Dicke model of 20 qubits

N = 20 qubits with Pauli matrices X, Y, Z couple to an untruncated mode through q = a + a† and y = ΣXᵢ/√N. In units of a's quantum,
H = a†a + 2ΣZᵢ + 0.3qy.
Enclose the ground energy E over all spin sectors, and ⟨q²⟩.

Bounds and percentage ranges are rounded outwards (lower ends down, upper ends up). Gaps and percentage errors come from the printed numbers.

With |A|² = A†A, a†a = |a − a†|²/4 + q²/4 − 1/2, so the commuting coordinates x = (q, y) have the potential xᵀKx/4, with K = [1, 0.6; 0.6, 0]. The qubits' splitting is Δ = 4. If their total spin were an oscillator (Holstein–Primakoff), the squared frequencies would be the eigenvalues of diag(1, 4)(K + diag(0, 4)), so z² − 17z + 14.56 = 0 and z ≈ 0.905, 16.1. The unrounded roots estimate E as (Σ√z − 5)/2 − 40 ≈ −40.0184927. A product state with ⟨X⟩ = 0, and each mode in its best Gaussian state, gives E ≤ −40.000000. Ritz's method on 1701 permutation-symmetric states about it gives E ≤ −40.018480, a gain of C ≈ 0.0185.

From below, subtract |A|²/4 for one operator A on each mode and each qubit, as if the ground state were a Gaussian in x.
For a: A = (a − a†) + 0.97q + 0.121y. Its commutator leaves (0.97 − 1)/2 = −0.015.
For a qubit: A = −icY + 2.001(X − y/√20) + (0.242q + 1.997y)/√20. Its own X has the weight 2.001 + (1.997 − 2.001)/20 = 2.0008, so c = 4/2.0008 ≈ 1.9992003 makes the commutator supply 2Z. In the sum over the group, Σ(X − y/√N)² = N − y² and its cross terms cancel, so the group costs 20(c² + 2.001²)/4 ≤ 40.004015.
Let W's rows be the linear forms in x that end each A. What is left of K is
K + diag(0, 2.001²) − WᵀW = [0.000536, −0.000644; −0.000644, 0.001351].
That is positive semidefinite, with the nonzero pivots 5.4e-4, 5.8e-4, so E ≥ −0.015 − 40.004015 = −40.019015.

With more digits, and with parts of W left out:
restriction | lower bound | gap/C | time
no x in the mode's A (adiabatic) | −40.501 | 26 | 10 ms
W diagonal | −40.335 | 17 | 10 ms
no q in the qubits' A | −40.093 | 4.0 | 10 ms
no y in the mode's A | −40.0231 | 0.25 | 10 ms
no restriction | −40.018488 | 4.3e-4 | 10 ms
The oscillator estimate is too low by 0.025% to 0.069% of C.

Re-optimized squares give H + 0.002q² ≥ −40.016399 and H − 0.002q² ≥ −40.020585. Subtracting E ≤ −40.01848 and dividing shows 1.0405 ≤ ⟨q²⟩ ≤ 1.0525 in the ground state, where a's vacuum has 1.

With one thing changed, and C taken afresh in each row:
change | product state's energy (⟨X⟩ = 0) | oscillator estimate | E | gap/C
mode–qubit couplings × 0.25 | −40.0000000 | −40.0011268 | [−40.0011285, −40.0011267] | 0.0016
× 0.5 | −40.0000000 | −40.0045297 | [−40.0045296, −40.0045290] | 1.3e-4
× 0.75 | −40.0000000 | −40.0102776 | [−40.0102762, −40.0102740] | 2.1e-4
× 1.5 | −40.000000 | −40.043161 | [−40.043127, −40.043091] | 8.4e-4
× 2 | −40.00000 | −40.08132 | [−40.08119, −40.08103] | 0.0020
each N × 4 | −160.0000000 | −160.0184927 | [−160.0184962, −160.0184897] | 3.5e-4
each N × 20 | −800.000000 | −800.018493 | [−800.018518, −800.018492] | 0.0014